A two-dimensional exciton near a dielectric interface in a magnetic field

At the distance d = 0.5 begins a medium with 1/9 times the permittivity, so v = 1/r + 0.8/√(r² + 1). In excitonic units the relative motion in the continuum plane has H = −½∇² + V, with V = −v + 0.005r² for equal masses and zero pseudomomentum in a field B = 0.2. Enclose E, the third level with angular momentum m = 0.

Bounds are rounded outwards (lower ones down, upper ones up), and coefficients so as to lower each tangent and raise the parabola. Gaps and percentages come from the printed numbers.

Near 0, v ≈ 1/r + 0.8, and far out v ≈ 1.8/r − 0.4/r³. Since V ≥ −1.8/r, the Coulomb level with two nodes, n = 5/2, gives E ≥ −1.8²/(2·2.5²) = −162/625. V is convex in 1/r, so it lies above its tangent at r = 3.2, 0.1323 − 2.024/r. Hence E ≥ 0.1323 − 2.024²/(2·2.5²) ≥ −0.1955. V is concave in r², so it lies below the parabola −0.4455 + 0.009093r² that touches at r = 6. Its frequency is ω = √0.018186, so E ≤ −0.4455 + 5ω ≤ 0.2288.

Some values, each from the unrounded v:
r | r·v | V | tangent | parabola
0.1 | 1.08 | −10.8 | −20.1 | −0.445
0.5 | 1.36 | −2.71 | −3.92 | −0.443
1 | 1.57 | −1.56 | −1.89 | −0.436
2 | 1.72 | −0.838 | −0.880 | −0.409
4 | 1.78 | −0.364 | −0.374 | −0.300
5 | 1.78 | −0.232 | −0.273 | −0.218
7 | 1.79 | −0.0110 | −0.157 | 5.70e-5
10 | 1.80 | 0.320 | −0.0701 | 0.464
20 | 1.80 | 1.91 | 0.0311 | 3.19

Temple's E ≥ ⟨H⟩ − variance/(ρ − ⟨H⟩) needs a floor ρ under all but three levels of m = 0. The tangent at r = 4.5, with n = 7/2, gives 0.2955 − 2.656²/(2·3.5²) ≥ 0.0075. Counting nodes in a staircase below V gives ρ = 0.215.

Lehmann's and Ritz's bounds from (1 + (α − 2)r)exp(−αr), with a geometric sequence of α chosen afresh in each row. The moments (uncertified) are Ritz's, and the variance is that of the mixture with the highest Temple bound. Gaps are relative to the last ⟨v⟩.
functions | first α | ratio | ⟨r⟩ | ⟨v⟩ | variance | lower | upper | gap/⟨v⟩ | seconds, given the α
3 | 0.75 | 1.2 | 5.25 | 0.535 | 0.0062 | −0.062 | −0.036 | 0.045 | 0.03
4 | 0.9 | 1.2 | 4.78 | 0.576 | 0.0018 | −0.0543 | −0.0480 | 0.011 | 0.03
5 | 0.7 | 1.2 | 4.71 | 0.579 | 8.0e-4 | −0.0520 | −0.0496 | 0.0042 | 0.03
7 | 0.4 | 1.2 | 4.74 | 0.576 | 6.1e-4 | −0.05057 | −0.05005 | 9.0e-4 | 0.04
10 | 0.4 | 1.2 | 4.73 | 0.576 | 7.4e-6 | −0.050256 | −0.050235 | 3.6e-5 | 0.06
14 | 0.7 | 1.2 | 4.73 | 0.576 | 8.6e-7 | −0.0502403 | −0.0502373 | 5.2e-6 | 0.08
19 | 0.3 | 1.2 | 4.73 | 0.576 | 5.7e-8 | −0.05023799 | −0.05023778 | 3.6e-7 | 0.1

So −0.05023799 ≤ E ≤ −0.05023778. Half of the variance comes from r < 8.2 with three functions, and from r < 15 with 19. Relative to ⟨v⟩, the earlier lower bounds fall short of the best upper one by 36% (Coulomb) and 25% (tangent).

Some low levels:
m, level | tangent | parabola | lower | upper
0, 1 | −2.779 | −1.09 | −2.70850 | −2.70849
1, 1 | −0.6 | −0.348 | −0.54610 | −0.54609
0, 2 | −0.6 | −0.082 | −0.47368 | −0.47367
2, 1 | −0.1955 | −0.082 | −0.16074 | −0.16073
1, 2 | −0.1955 | 0.0878 | −0.09585 | −0.09582
0, 3 | −0.1955 | 0.2288 | −0.05024 | −0.05023
So 2p lies at least 0.0724 below 2s.